Does a stack of two dielectric layers reflect at every angle up to 90°?

An infinite stack of period 1 has thicknesses d = 0.6 and 0.4 and permittivities ε = 5 and 8. Let ν be the period over the vacuum wavelength, and λ = (2πν)². Light that has angle θ in vacuum obeys −(p u′)′ = λ w u, with p = 1 and w = ε − sin²θ for TE waves, or p = 1/ε and w = 1 − sin²θ/ε for TM waves. The first gap runs from ν₁ to ν₂. Is any frequency in it for both polarizations and all θ ≤ 90°?

Bounds are rounded outwards (lower ones down, upper ones up). Percentages come from the printed numbers.

As θ grows w falls, so by min–max every edge rises, and only ν₂ at 0° and ν₁ at 90° matter. At 0° the two polarizations have the same bands, so start there with TE. The edges are the two lowest antiperiodic eigenvalues λⱼ = 1/xⱼ, and by Hadamard's theorem the period's transfer matrix has (2 + tr T)/4 = Π(1 − λxⱼ). A layer with r = d/p, m = wd and φ² = λrm multiplies (u, pu′) by [[cos φ, r sin φ/φ], [−λm sin φ/φ, cos φ]]. The running product T is a power series with exact rational coefficients, shown here cut short and rounded:

through layer | r | m | T₁₁ | T₁₂ | T₂₁ | T₂₂
1 | 0.6 | 3 | 1 − 0.9λ + 0.135λ² | 0.6 − 0.18λ | −3λ + 0.9λ² | 1 − 0.9λ + 0.135λ²
2 | 0.4 | 3.2 | 1 − 2.74λ + 1.3953λ² | 1 − 1.0093λ | −6.2λ + 6.3827λ² | 1 − 3.46λ + 1.7649λ²

The full, unrounded product has
(2 + tr T)/4 ≈ 1 − 1.55 λ + 0.79003333 λ² − 0.16105596 λ³ + 0.017588997 λ⁴ − 0.0011952284 λ⁵ + …

The xⱼ are the Green's operator's eigenvalues, all positive, and Newton's identities give its traces sₙ = Σ xⱼⁿ:
s₁ = Σr Σm/4 = 1×6.2/4 = 1.55
s₂ ≈ 1.55 s₁ − 0.79003333 × 2 ≈ 0.82243334
s₃ ≈ 1.55 s₂ − 0.79003333 s₁ + 0.16105596 × 3 ≈ 0.53338790
s₄ ≈ 1.55 s₃ − 0.79003333 s₂ + 0.16105596 s₁ − 0.017588997 × 4 ≈ 0.35628224
s₅ ≈ 1.55 s₄ − 0.79003333 s₃ + 0.16105596 s₂ − 0.017588997 s₁ + 0.0011952284 × 5 ≈ 0.24201424

Since x₁ ≤ s₁, ν₁ ≥ 0.127 (Lyapunov, Krein). The ratio sₙ/sₙ₋₁ bounds x₁ from below, being a weighted mean of the xⱼ. Likewise the roots of (s₃ − xs₂)(s₅ − xs₄) = (s₄ − xs₃)² are Ritz values, and bound x₁ and x₂ from below. From these s₂ to s₅, x² − 1.057330x + 0.2525244 ≈ 0, so x₁ ≥ 0.69286 and x₂ ≥ 0.364. Each leaves less of s₅ for the other: x₁⁵ + x₂⁵ ≤ s₅, with x₂ ≤ x₁, gives x₁ ≤ 0.74894 and x₂ ≤ 0.607. The exact traces confirm all four. Without rounding, in terms of ν = 1/(2π√x), and ending at other traces, against a true gap of about 0.02991 (uncertified, from the roots of 2 + tr T):

last trace | ν₁ | ν₂ | share of the gap proved
1 | ≥ 0.127 | ≥ 0.180 | none
2 | [0.167, 0.219] | ≥ 0.198 | none
3 | [0.176, 0.198] | ≥ 0.199 | 3.34%
4 | [0.181, 0.195] | [0.201, 0.548] | 20.1%
5 | [0.1839, 0.1913] | [0.204, 0.264] | 42.5%
6 | [0.1865, 0.1881] | [0.212, 0.223] | 79.9%
7 | [0.18713, 0.18730] | [0.2163, 0.2178] | 97.0%
8 | [0.187202, 0.187218] | [0.21700, 0.21721] | 99.6%
9 | [0.1872084, 0.1872100] | [0.217102, 0.217128] | 99.9%

For TM at 90°:

through layer | r | m | T₁₁ | T₁₂ | T₂₁ | T₂₂
1 | 3 | 0.48 | 1 − 0.72λ + 0.0864λ² | 3 − 0.72λ | −0.48λ + 0.1152λ² | 1 − 0.72λ + 0.0864λ²
2 | 3.2 | 0.35 | 1 − 2.816λ + 1.1972λ² | 6.2 − 5.3013λ | −0.83λ + 0.70133λ² | 1 − 2.33λ + 0.98987λ²

The full, unrounded product has
(2 + tr T)/4 ≈ 1 − 1.2865 λ + 0.5467733 λ² − 0.09295004 λ³ + 0.008464963 λ⁴ − 0.0004796738 λ⁵ + …

s₁ = Σr Σm/4 = 6.2×0.83/4 = 1.2865
s₂ ≈ 1.2865 s₁ − 0.5467733 × 2 ≈ 0.5615357
s₃ ≈ 1.2865 s₂ − 0.5467733 s₁ + 0.09295004 × 3 ≈ 0.2978419
s₄ ≈ 1.2865 s₃ − 0.5467733 s₂ + 0.09295004 s₁ − 0.008464963 × 4 ≈ 0.1618613
s₅ ≈ 1.2865 s₄ − 0.5467733 s₃ + 0.09295004 s₂ − 0.008464963 s₁ + 0.0004796738 × 5 ≈ 0.08908552

From these s₂ to s₅, x² − 0.832434x + 0.153280 ≈ 0, so x₁ ≥ 0.55748 and x₂ ≥ 0.274. Then x₁ ≤ 0.61439 and x₂ ≤ 0.513. The exact traces confirm all four. Without rounding, in terms of ν = 1/(2π√x), and ending at other traces, against a true gap of about 0.02664:

last trace | ν₁ | ν₂ | share of the gap proved
1 | ≥ 0.140 | ≥ 0.198 | none
2 | [0.183, 0.241] | ≥ 0.218 | none
3 | [0.194, 0.219] | ≥ 0.218 | none
4 | [0.199, 0.216] | [0.220, 0.656] | 15.0%
5 | [0.203, 0.214] | [0.222, 0.304] | 30.0%
6 | [0.2068, 0.2096] | [0.228, 0.243] | 69.1%
7 | [0.20793, 0.20826] | [0.2336, 0.2357] | 95.1%
8 | [0.208064, 0.208097] | [0.23457, 0.23483] | 99.4%
9 | [0.2080775, 0.2080808] | [0.234698, 0.234731] | 99.9%

So ν₁ at 90° lies in [0.2080775, 0.2080808] for TM, and nine traces likewise put it in [0.20182, 0.20184] for TE, against [0.217102, 0.217128] for ν₂ at 0°. Hence 0.2080808 < ν < 0.217102 is in the gap throughout, which is 30% of the gap proved at 0°.